The best order of 6 unequal line charges in a linear harmonic trap

6 classical particles move on the x axis: 2 of kind A (charge q = 3, trap energy 1.5x²), 2 of kind B (charge q = 3, trap energy 1.5x² − 1.5x) and 2 of kind C (charge q = 4, trap energy 2x² − 0.4x). A pair at distance r adds −qq′ ln r. Find the order in the ground state, and enclose its energy E₀.

Bounds, including the cost of other orders, are rounded outwards (lower ones down, upper ones up), and the closest rival's energy down and its slack up. Percentages come from the printed bounds.

In a fixed order each pair energy is convex in x′ − x, so it lies above its tangent at trial positions, a constant force qq′/r. The particles then decouple. With G the net force on one from the others and the linear term, minimizing kx²/2 − Gx, where k = q, gives E ≥ E_trial − Σ (kx − G)²/(2k) for that whole order. Take AACCBB at −4.3, −2.6, −0.8, 1.1, 3, 4.8. For each later particle, a row gives the distance, the pair energy and the force on that particle.
A₁ | 1.7, −4.7757, 5.294 | 3.5, −15.0332, 3.429 | 5.4, −20.2368, 2.222 | 7.3, −17.8909, 1.233 | 9.1, −19.8745, 0.989
A₂ | 1.8, −7.0534, 6.667 | 3.7, −15.7, 3.243 | 5.6, −15.5049, 1.607 | 7.4, −18.0133, 1.216
C₃ | 1.9, −10.2697, 8.421 | 3.8, −16.02, 3.158 | 5.6, −20.6732, 2.143
C₄ | 1.9, −7.7022, 6.316 | 3.7, −15.7, 3.243
B₅ | 1.8, −5.2901, 5
particle | G | kx | slack
A₁ | −13.167 | −12.9 | 0.012
A₂ | −7.439 | −7.8 | 0.022
C₃ | −3.226 | −3.2 | 8.5×10⁻⁵
C₄ | 4.727 | 4.4 | 0.013
B₅ | 8.814 | 9 | 0.0058
B₆ | 14.091 | 14.4 | 0.016
The rows' pair energies sum to −77.8111 − 56.2716 − 46.9629 − 23.4022 − 5.2901, and the trap adds 77.8150. The minimum for AACCBB is therefore in [−131.992, −131.922].

trial for AACCBB | lower | upper | gap/(Σ_pairs qq′)
equal spacing 1.8 from −4.3, matched to the equilibrium | −132.18 | −131.83 | 0.21%
equilibrium rounded to 0.1 | −131.992 | −131.922 | 0.042%
equilibrium rounded to 0.01 | −131.94382 | −131.94334 | 0.00029%
equilibrium rounded to 0.001 | −131.9435025 | −131.9434977 | 2.9×10⁻⁶%
Here Σ_pairs qq′ = 166.

The closest rival, ACACBB, taken at −4.3, −2.3, −0.6, 1.1, 3, 4.8, has the unbalanced forces 0.023, −0.119, 0.066, 0.428, −0.187, −0.311, so it can't go below its energy less its slack, −131.228 − 0.048 = −131.276. Certifying all 90 orders at their equilibria, in interval arithmetic, took 0.1 s. The table has the lowest 14 and the highest two.
rank | order | spacings | E, at least
1 | AACCBB | 1.75, 1.78, 1.91, 1.86, 1.78 | −131.9434990
2 | ACACBB | 1.99, 1.71, 1.72, 1.85, 1.77 | −131.243
3 | ACCABB | 2.00, 1.94, 1.68, 1.66, 1.77 | −130.69
4 | CAACBB | 1.86, 1.52, 1.71, 1.85, 1.77 | −130.26
5 | CACABB | 1.87, 1.74, 1.68, 1.65, 1.77 | −129.71
6 | AACBCB | 1.75, 1.78, 1.76, 1.66, 2.07 | −129.43
7 | CCAABB | 2.11, 1.68, 1.49, 1.65, 1.77 | −129.04
8 | ACABCB | 1.99, 1.71, 1.57, 1.66, 2.07 | −128.73
9 | ACCBAB | 2.01, 1.95, 1.75, 1.46, 1.85 | −128.36
10 | CAABCB | 1.86, 1.52, 1.56, 1.65, 2.07 | −127.73
11 | CACBAB | 1.88, 1.74, 1.75, 1.46, 1.85 | −127.38
12 | AABCCB | 1.75, 1.63, 1.61, 1.93, 2.09 | −127.14
13 | CCABAB | 2.12, 1.69, 1.55, 1.45, 1.85 | −126.72
14 | ACBACB | 2.00, 1.78, 1.39, 1.72, 2.08 | −126.51
89 | BBCACA | 1.68, 1.61, 1.61, 1.71, 1.91 | −111.19
90 | BBCCAA | 1.69, 1.62, 1.83, 1.69, 1.71 | −110.73
The first equilibrium's energy is at most −131.9434989. So −131.9434990 ≤ E₀ ≤ −131.9434989, and the ground state is AACCBB. Any other order costs at least 0.70 more, about 0.42% of Σ_pairs qq′.